Sharing out the kinetic energy in H₁₀⁹⁺ as a piece of the honeycomb lattice

Nuclei 1–10, each of charge 1, are fixed in the xy plane at (0,3), (2,1), (2,3), (3,2), (3,4), (5,0), (5,2), (6,1), (6,3) and (8,1), with x in units of 0.25 and y in units of 0.25√3. An electron in ℝ³, at distances r₁, …, r₁₀ from them, has H = −½Δ − 1/r₁ − … − 1/r₁₀ in atomic units. How well do fragments of fewer than 10 nuclei bound its ground energy E from below?

Bounds are rounded outwards (lower ones down, upper ones up). Gaps, and the percentages of them closed, come from the printed bounds.

The point group C₂h makes the sites within {1,10}, {2,9}, {3,8}, {4,7} and {5,6} equivalent. The distances are
site | to 1,10 | to 2,9 | to 3,8 | to 4,7 | to 5,6
1 | 2.18 | 1, 1.5 | 0.5, 1.73 | 0.866, 1.32 | 0.866, 1.80
2 | 1, 1.5 | 1.32 | 0.866, 1 | 0.5, 0.866 | 0.866, 1.32
3 | 0.5, 1.73 | 0.866, 1 | 1.32 | 0.5, 0.866 | 0.5, 1.5
4 | 0.866, 1.32 | 0.5, 0.866 | 0.5, 0.866 | 0.5 | 0.866, 1
5 | 0.866, 1.80 | 0.866, 1.32 | 0.5, 1.5 | 0.866, 1 | 1.80

If H is an average of Hamiltonians with charges on fewer sites, E is at least the average of their ground energies, since H's ground state is a trial state for each of these fragments. If each fragment's weight is shared among its images under C₂h, it's enough to match the total charges 2 on {1,10}, 2 on {2,9}, 2 on {3,8}, 2 on {4,7} and 2 on {5,6}. Single atoms do best with charge 10 each and the weights 1/5, 1/5, 1/5, 1/5 and 1/5, which gives E ≥ −50. For more sites, a search with linear programs picks weights, and charges in steps of 0.5. Beyond pairs it skips some sets of sites, favouring the most spread out. Pairs are certified in spheroidal coordinates, larger fragments by Birman–Schwinger.

With nearest-neighbour pairs:
−½Δ − 6/r₁ − 3/r₃ (sites 0.5 apart) ≥ −24.26, weight 1/3
−½Δ − 6/r₂ − 6/r₄ (sites 0.5 apart) ≥ −32.80, weight 1/3
−½Δ − 3/r₃ − 6/r₅ (sites 0.5 apart) ≥ −24.26, weight 1/3
The charges add up: (1/3)(6) = 2 on {1,10}; (1/3)(6) = 2 on {2,9}; (1/3)(3) + (1/3)(3) = 2 on {3,8}; (1/3)(6) = 2 on {4,7}; (1/3)(6) = 2 on {5,6}. So E ≥ −(1/3)(24.26) − (1/3)(32.80) − (1/3)(24.26) ≥ −27.11.

With all pairs:
−½Δ − 5/r₁ − 5/r₇ (sites 1.32 apart) ≥ −16.47, weight 2/5
−½Δ − 5/r₂ − 5/r₉ (sites 1.32 apart) ≥ −16.47, weight 1/5
−½Δ − 5/r₃ − 5/r₈ (sites 1.32 apart) ≥ −16.47, weight 1/5
−½Δ − 5/r₅ − 5/r₆ (sites 1.80 apart) ≥ −15.31, weight 1/5
The charges add up: (2/5)(5) = 2 on {1,10}; (1/5)(10) = 2 on {2,9}; (1/5)(10) = 2 on {3,8}; (2/5)(5) = 2 on {4,7}; (1/5)(10) = 2 on {5,6}. So E ≥ −(2/5)(16.47) − (1/5)(16.47) − (1/5)(16.47) − (1/5)(15.31) ≥ −16.24.

With triples:
−½Δ − 3.5/r₁ − 2.5/r₄ − 3/r₇ (sites 0.866, 1.32, 0.5 apart) ≥ −13.30, weight 1/55
−½Δ − 3.5/r₁ − 3/r₆ − 3/r₇ (sites 1.80, 1.32, 0.866 apart) ≥ −11.25, weight 1/5
−½Δ − 4/r₁ − 3/r₆ − 3.5/r₇ ≥ −13.08, weight 17/55
−½Δ − 3/r₂ − 3.5/r₃ − 3.5/r₈ (sites 0.866, 1, 1.32 apart) ≥ −13.39, weight 1/5
−½Δ − 3.5/r₂ − 3/r₃ − 3.5/r₉ (sites 0.866, 1.32, 1 apart) ≥ −13.39, weight 1/5
−½Δ − 3/r₄ − 3/r₅ − 3.5/r₆ (sites 0.866, 1, 1.80 apart) ≥ −11.97, weight 4/55
The charges add up: (1/55)(3.5) + (1/5)(3.5) + (17/55)(4) = 2 on {1,10}; (1/5)(3) + (1/5)(7) = 2 on {2,9}; (1/5)(7) + (1/5)(3) = 2 on {3,8}; (1/55)(5.5) + (1/5)(3) + (17/55)(3.5) + (4/55)(3) = 2 on {4,7}; (1/5)(3) + (17/55)(3) + (4/55)(6.5) = 2 on {5,6}. So E ≥ −(1/55)(13.30) − (1/5)(11.25) − (17/55)(13.08) − (1/5)(13.39) − (1/5)(13.39) − (4/55)(11.97) ≥ −12.77.

With quadruples:
−½Δ − 2.5/r₁ − 2/r₄ − 2/r₇ − 2.5/r₁₀ (sites 0.866, 1.32, 2.18, 0.5, 1.32, 0.866 apart) ≥ −10.60, weight 16/75
−½Δ − 2.5/r₁ − 2/r₅ − 2.5/r₆ − 2.5/r₇ (sites 0.866, 1.80, 1.32, 1.80, 1, 0.866 apart) ≥ −10.33, weight 28/75
−½Δ − 2.5/r₂ − 2.5/r₃ − 2.5/r₈ − 2.5/r₉ (sites 0.866, 1, 1.32, 1.32, 1, 0.866 apart) ≥ −12.01, weight 4/25
−½Δ − 3/r₂ − 3/r₃ − 3/r₈ − 3/r₉ ≥ −15.12, weight 1/5
−½Δ − 2/r₄ − 3/r₅ − 3/r₆ − 2/r₇ (sites 0.866, 1, 0.5, 1.80, 1, 0.866 apart) ≥ −12.70, weight 4/75
The charges add up: (16/75)(5) + (28/75)(2.5) = 2 on {1,10}; (4/25)(5) + (1/5)(6) = 2 on {2,9}; (4/25)(5) + (1/5)(6) = 2 on {3,8}; (16/75)(4) + (28/75)(2.5) + (4/75)(4) = 2 on {4,7}; (28/75)(4.5) + (4/75)(6) = 2 on {5,6}. So E ≥ −(16/75)(10.60) − (28/75)(10.33) − (4/25)(12.01) − (1/5)(15.12) − (4/75)(12.70) ≥ −11.75.

All 10 nuclei together, with 10 Sturmian shells each, give −11.2177 ≤ E ≤ −11.2091 in 2.0 s. Gaps are measured from −11.2091.
fragments | site sets tried | lower | gap/(−E) | previous gap closed | added time
atoms | 5 | −50 | 346% | – | –
nearest-neighbour pairs | 5 | −27.11 | 142% | 59% | 0.5 s
all pairs | 25 | −16.24 | 45% | 68% | 0.7 s
triples | 21 | −12.77 | 14% | 69% | 20 s
quadruples | 18 | −11.75 | 4.8% | 65% | 45 s

By weight, the chosen pairs are 1.42 apart, against 1.06 over all 45 pairs. Searching again without one pair and its equivalents takes −16.24 to −16.72 for {1,7}, −16.47 for {2,9}, −16.26 for {3,8} and −16.26 for {5,6}. The pair bound lets each fragment choose its own state, with these uncertified moments:
state | ⟨−½Δ⟩ | ⟨1/r⟩ at 1,10 | ⟨1/r⟩ at 2,9 | ⟨1/r⟩ at 3,8 | ⟨1/r⟩ at 4,7 | ⟨1/r⟩ at 5,6
{1,7}, charges 5, 5 | 11.7 | 2.82 | – | – | 2.82 | –
{2,9}, charges 5, 5 | 11.7 | – | 2.82 | – | – | –
{3,8}, charges 5, 5 | 11.7 | – | – | 2.82 | – | –
{5,6}, charges 5, 5 | 12.3 | – | – | – | – | 2.76
all 10 | 2.9 | 0.972 | 1.40 | 1.50 | 2.04 | 1.14
On average they pay 11.8 of kinetic energy for 28.0 of attraction, where the real state pays 2.9 for 14.1.